Testing seven moments of two boson modes

The a are boson annihilation operators. Does any state have these means?
  (a) ⟨a₁†a₁⟩ = 0.32, ⟨a₂†a₂⟩ = 0.36, ⟨a₁†a₁³⟩ = 0, ⟨a₁†²a₁²⟩ = 0.16, ⟨a₂†²a₂²⟩ = 0.16, ⟨a₂†a₁²a₂⟩ = 0, ⟨a₁†a₂†a₁a₂⟩ = 0.16
  (b) ⟨a₁†a₁⟩ = 0.56, ⟨a₂†a₂⟩ = 1.06, ⟨a₁†a₁³⟩ = 0.3, ⟨a₁†²a₁²⟩ = 0.16, ⟨a₂†²a₂²⟩ = 0.24, ⟨a₂†a₁²a₂⟩ = 0.2, ⟨a₁†a₂†a₁a₂⟩ = 0.86
  (c) ⟨a₁†a₁⟩ = 0.44, ⟨a₂†a₂⟩ = 0.32, ⟨a₁†a₁³⟩ = 0, ⟨a₁†²a₁²⟩ = 0.78, ⟨a₂†²a₂²⟩ = 0.02, ⟨a₂†a₁²a₂⟩ = 0.4, ⟨a₁†a₂†a₁a₂⟩ = 0.48
  (d) ⟨a₁†a₁⟩ = 0.5, ⟨a₂†a₂⟩ = 1.06, ⟨a₁†a₁³⟩ = 0.2, ⟨a₁†²a₁²⟩ = 0.54, ⟨a₂†²a₂²⟩ = 0.64, ⟨a₂†a₁²a₂⟩ = −0.8, ⟨a₁†a₂†a₁a₂⟩ = 0.46

(a) For A = x₁·a₁†a₁ + x₂·a₁² + x₃·a₂†a₂ with real x, every state has ⟨A†A⟩ = xᵀMx ≥ 0. Here Mᵢⱼ is the real part of ⟨Oᵢ†Oⱼ⟩, for the operators O in A. The given means are real, so the adjoint of each operator has the same mean:
  M₁₁ = ⟨a₁†a₁⟩ + ⟨a₁†²a₁²⟩; M₁₂ = ⟨a₁†a₁³⟩; M₁₃ = ⟨a₁†a₂†a₁a₂⟩
  M₂₂ = ⟨a₁†²a₁²⟩; M₂₃ = ⟨a₂†a₁²a₂⟩
  M₃₃ = ⟨a₂†a₂⟩ + ⟨a₂†²a₂²⟩
With the given numbers, M = [[0.48, 0, 0.16], [0, 0.16, 0], [0.16, 0, 0.52]]. No principal 2 × 2 minor is negative. Completing squares,
  25xᵀMx = 4x₂² + (4/3)(3x₁ + x₃)² + (35/3)x₃².

No square has a negative coefficient, which proves nothing by itself. But the means are those of (4 − a₂† + 2a₁†a₂† + a₁†² − a₂†²)|0⟩, of squared norm 25.

(b) With the given numbers, M = [[0.72, 0.3, 0.86], [0.3, 0.16, 0.2], [0.86, 0.2, 1.3]]. Completing squares,
  50xᵀMx = (1/8)(15x₁ + 8x₂ + 10x₃)² + (1/504)(63x₁ + 194x₃)² − (1397/63)x₃².

The squared forms are independent, so a negative coefficient makes xᵀMx negative for some x, and no state has these means. For example, A = −2a₁² + 2a₁†a₁ − a₂†a₂ demands 4⟨a₁†a₁⟩ + ⟨a₂†a₂⟩ + 4⟨a₂†a₁²a₂⟩ − 4⟨a₁†a₂†a₁a₂⟩ − 8⟨a₁†a₁³⟩ + 8⟨a₁†²a₁²⟩ + ⟨a₂†²a₂²⟩ ≥ 0, but 4·0.56 + 1.06 + 4·0.2 − 4·0.86 − 8·0.3 + 8·0.16 + 0.24 = −0.22.

(c) With the given numbers, M = [[1.22, 0, 0.48], [0, 0.78, 0.4], [0.48, 0.4, 0.34]]. Completing squares,
  50xᵀMx = (1/39)(39x₂ + 20x₃)² + (1/61)(61x₁ + 24x₃)² − (6421/2379)x₃².

No state has these means: A = a₁² + a₁†a₁ − 2a₂†a₂ demands ⟨a₁†a₁⟩ + 4⟨a₂†a₂⟩ − 4⟨a₂†a₁²a₂⟩ − 4⟨a₁†a₂†a₁a₂⟩ + 2⟨a₁†a₁³⟩ + 2⟨a₁†²a₁²⟩ + 4⟨a₂†²a₂²⟩ ≥ 0, but 0.44 + 4·0.32 − 4·0.4 − 4·0.48 + 2·0.78 + 4·0.02 = −0.16.

(d) With the given numbers, M = [[1.04, 0.2, 0.46], [0.2, 0.54, −0.8], [0.46, −0.8, 1.7]]. Completing squares,
  50xᵀMx = (1/27)(10x₁ + 27x₂ − 40x₃)² + (1/18765)(1021x₁ + 695x₃)² − (5043/695)x₁².

No state has these means: A = −2a₁² + a₁†a₁ − a₂†a₂ demands ⟨a₁†a₁⟩ + ⟨a₂†a₂⟩ + 4⟨a₂†a₁²a₂⟩ − 2⟨a₁†a₂†a₁a₂⟩ − 4⟨a₁†a₁³⟩ + 5⟨a₁†²a₁²⟩ + ⟨a₂†²a₂²⟩ ≥ 0, but 0.5 + 1.06 + 4·(−0.8) − 2·0.46 − 4·0.2 + 5·0.54 + 0.64 = −0.02.